A Schur complement for atoms coupled to cavities on a bow tie

The bonds ⟨ij⟩ are 1–2, 1–3, 2–3, 3–4, 3–5, 4–5. N bosonic excitations hop by −Σ t(bᵢ†bⱼ + bⱼ†bᵢ). On sites 1, 2, 4 and 5 a two-level atom holds at most one, at energy δ, and elsewhere a cavity holds any number, at energy 0. Enclose the lowest eigenvalue E₀ for
  (a) N = 5; t = 1; δ = −6
  (b) N = 5; t = 1 on 1–2, 4–5 and 2 elsewhere; δ = −6
  (c) N = 5; t = 3; δ = −2

Bounds, including intermediate ones, are rounded outwards (lower ones down, upper ones up). Percentages come from the rounded numbers as printed.

(a) Use the symmetric wavefunction ψ of the N positions, labelled by the sites' occupations. A hop from a site with n bosons then carries a factor n. No off-diagonal element is positive, so by Perron–Frobenius some ground state is nonnegative and has every symmetry. Up to the site permutations (1 4 2 5) and (1 2), the amplitudes (with their weights) are ψ₁ on 11300 (40), ψ₂ on 11210 (240), ψ₃ on 11111 (120), ψ₄ on 10400 (20), ψ₅ on 10310 (80), ψ₆ on 00500 (1). The weight w counts the configurations that share an amplitude, times N!/Π nᵢ!. H is symmetric for the squared norm Σ wψ², and ⟨H⟩ = Σ wψ(Hψ)/Σ wψ². On the amplitudes, H acts as
  (Hψ)₁ = −12ψ₁ − 6ψ₂ − 2ψ₄
  (Hψ)₂ = −ψ₁ − 19ψ₂ − 2ψ₃ − 2ψ₅
  (Hψ)₃ = −4ψ₂ − 24ψ₃
  (Hψ)₄ = −4ψ₁ − 7ψ₄ − 8ψ₅ − ψ₆
  (Hψ)₅ = −6ψ₂ − 2ψ₄ − 14ψ₅
  (Hψ)₆ = −20ψ₄

Single out ψ₃, which has the lowest diagonal entry. Call its index a, and write Hₐₖ for the coefficient of ψₖ in (Hψ)ₐ. The block Q of the other amplitudes has no positive off-diagonal element. So for any positive vector u, it exceeds the diagonal matrix of the ratios dₖ = (Qu)ₖ/uₖ by a sum of squares. Eliminating those amplitudes then proves H ≥ E, if E is below every dₖ and Σₖ HₐₖHₖₐ/(dₖ − E) ≤ Hₐₐ − E. With u = (1, …, 1) the ratios are −20, −22, −20, −22, −20, and E = −26 passes:
  8/(−22 + 26) ≤ 2.0000 ≤ −24 + 26 = 2.

With u = (2, 3, 2, 2, 2) the ratios are −23, −21, −20, −25, −20, and E = −25.71 passes:
  8/(−21 + 25.71) ≤ 1.6986 ≤ −24 + 25.71 = 1.71.

For an upper bound, ψ = (4, 8, 20, 3, 5, 2) has Hψ = (−102, −206, −512, −79, −124, −60) and ⟨H⟩ = (−16320 − 395520 − 1228800 − 4740 − 49600 − 120)/(640 + 15360 + 48000 + 180 + 2000 + 4) ≤ −25.6119. Second-order perturbation theory, Hₐₐ − Σₖ HₐₖHₖₐ/(Hₖₖ − Hₐₐ), gives −24 − 8/5 = −25.6, provably too high.

Hence −25.71 ≤ E₀ ≤ −25.6119, a gap of 6.1% of the trial energy's depth below the best unsymmetrized configuration (at −24). Numerically (uncertified) E₀ ≈ −25.6138, so the lower bound has 98% of the slack.

(b) Now
  (Hψ)₁ = −12ψ₁ − 12ψ₂ − 4ψ₄
  (Hψ)₂ = −2ψ₁ − 19ψ₂ − 4ψ₃ − 4ψ₅
  (Hψ)₃ = −8ψ₂ − 24ψ₃
  (Hψ)₄ = −8ψ₁ − 7ψ₄ − 16ψ₅ − 2ψ₆
  (Hψ)₅ = −12ψ₂ − 4ψ₄ − 14ψ₅
  (Hψ)₆ = −40ψ₄

Single out ψ₃. With u = (5, 5, 7, 6, 10) the ratios are −148/5, −129/5, −205/7, −86/3, −28, and E = −30.63 passes:
  32/(−129/5 + 30.63) ≤ 6.6253 ≤ −24 + 30.63 = 6.63.

For an upper bound, ψ = (6, 7, 9, 8, 7, 10) has Hψ = (−188, −209, −272, −236, −214, −320) and ⟨H⟩ = (−45120 − 351120 − 293760 − 37760 − 119840 − 3200)/(1440 + 11760 + 9720 + 1280 + 3920 + 100) ≤ −30.1488. Second-order perturbation theory gives −24 − 32/5 = −30.4, within the bounds.

Hence −30.63 ≤ E₀ ≤ −30.1488, a gap of 7.8% of the trial energy's depth below the best unsymmetrized configuration (at −24). Numerically E₀ ≈ −30.1551, so the lower bound has 99% of the slack.

(c) Now
  (Hψ)₁ = −4ψ₁ − 18ψ₂ − 6ψ₄
  (Hψ)₂ = −3ψ₁ − 9ψ₂ − 6ψ₃ − 6ψ₅
  (Hψ)₃ = −12ψ₂ − 8ψ₃
  (Hψ)₄ = −12ψ₁ − 5ψ₄ − 24ψ₅ − 3ψ₆
  (Hψ)₅ = −18ψ₂ − 6ψ₄ − 10ψ₅
  (Hψ)₆ = −60ψ₄

Single out ψ₅. With u = (8, 5, 3, 18, 37) the ratios are −115/4, −87/5, −28, −33/2, −1080/37, and E = −29.7 passes:
  108/(−87/5 + 29.7) + 144/(−33/2 + 29.7) ≤ 19.6896 ≤ −10 + 29.7 = 19.7.

For an upper bound, ψ = (3, 2, 1, 7, 4, 14) has Hψ = (−90, −57, −32, −209, −118, −420) and ⟨H⟩ = (−10800 − 27360 − 3840 − 29260 − 37760 − 5880)/(360 + 960 + 120 + 980 + 1280 + 196) ≤ −29.4917. Second-order perturbation theory gives −10 − 108 − 144/5 = −146.8, provably too low.

Hence −29.7 ≤ E₀ ≤ −29.4917, a gap of 0.97% of the trial energy's depth below the best unsymmetrized configuration (at −8). Numerically E₀ ≈ −29.5108, so the lower bound has 91% of the slack.